The hyperfine ground state of a metal ion with 6 nuclei

A spin 1, S₁, has H = Σ A S₁·I (model values, MHz) with 1 × ⁵⁹Co (I = 7/2, A = 50), 4 × ¹H (I = 1/2, A = 5) and 1 × ¹⁹F (I = 1/2, A = −1). Bound the lowest energy E₀.

Bounds are rounded outwards (lower ones down, upper ones up), term by term in the sums for δ. Errors come from the printed bounds.

E₀ is at least the sum of the minima of H's parts, and for spins a ≤ b a dot product lies between −a(b+1) and ab. Nucleus by nucleus, E₀ ≥ −50×1×(7/2 + 1) − 4×5×(1/2)×(1 + 1) − 1×1×(1/2) = −245.5.

Call the groups' total spins S₂ to S₄. A star of bonds has no sign problem, so by Perron–Frobenius the ground state has each at its largest size, K = 7/2 for S₂, 4×1/2 = 2 for S₃ and 1/2 for S₄. Lieb–Mattis gives its total spin, S = |7/2 + 2 − 1/2 − 1| = 4. The collinear state gives E₀ ≤ −1×(50×7/2 + 5×2 + 1×1/2) = −185.5, and group by group E₀ ≥ −50×1×(7/2 + 1) − 5×1×(2 + 1) − 1×1×(1/2) = −240.5.

Slice the couplings into nested layers, each with one coupling to a sum of spins S(…):
  45 S₁·S₂ ≥ −45×1×(7/2 + 1) = −202.5
  5 S₁·S(2,3) ≥ −5×1×(11/2 + 1) = −32.5
  −S₁·S₄ ≥ −1×1×(1/2) = −0.5
So E₀ ≥ −235.5.

The negative couplings give at least −0.5, and the positive ones can be treated better. Split S₁ into 2 spins 1/2, and minimize each alone. For spin 1/2 and A > 0 the ground state has every group up and the central spin down, mixed with single flip-flops. Its energy is −ΣAK/2 − δ, where the secular equation reads δ = Σ A²K/(2ΣAK + 2δ − A). Here 2ΣAK = 370 and A²K = 50²×7/2 = 8750, 5²×2 = 50. The right side falls with δ, so upper and lower bounds alternate, starting from half the largest A:
  δ ≤ 25 gives δ ≥ 8750/370 + 50/415 ≥ 23.64 + 0.12 = 23.76
  δ ≥ 23.76 gives δ ≤ 8750/367.52 + 50/412.52 ≤ 23.81 + 0.13 = 23.94
So E₀ ≥ −0.5 − 2×(370/4 + 23.94) = −233.38.

From above, couple spins of sizes a and b to c (a ⊗ b → c), step by step. In a coupled state Sᵢ acts as gᵢS(X) (projection theorem), with g = 1 at first. Joining X to Y adds the energy G times the product S(X)·S(Y), where G = Σ A gᵢgⱼ over the bonds between them:
  S₁ with S₂, 1 ⊗ 7/2 → 5/2: product (8.75 − 2 − 15.75)/2 = −4.5, G = 50, energy −225; g scales by (2 − 4.5)/8.75 = −2/7 and 9/7.
  S(1,2) with S₃, 5/2 ⊗ 2 → 9/2: product (24.75 − 8.75 − 6)/2 = 5, G = 5×(−2/7) = −10/7, energy −50/7; g scales by (8.75 + 5)/24.75 = 5/9 and 4/9.
  S(1,2,3) with S₄, 9/2 ⊗ 1/2 → 4: product (20 − 24.75 − 0.75)/2 = −2.75, G = −1×(−10/63) = 10/63, energy −55/126.
So E₀ ≤ −225 − 50/7 − 55/126 < −232.57, with S = 4.

Diagonalizing 15 states certifies −233.02 ≤ E₀ ≤ −233.01 MHz. Measured from the upper end, and relative to the 47.51 that it gains below the collinear state, the errors are 26% for nuclei, 16% for groups, 5.2% for layers, 0.78% for δ and 0.93% for the coupled state. At total Sᶻ = 4, ⟨Sᶻ⟩ ≈ −0.724 for S₁, 3.161 for S₂, 1.962 for S₃ and −0.399 for S₄.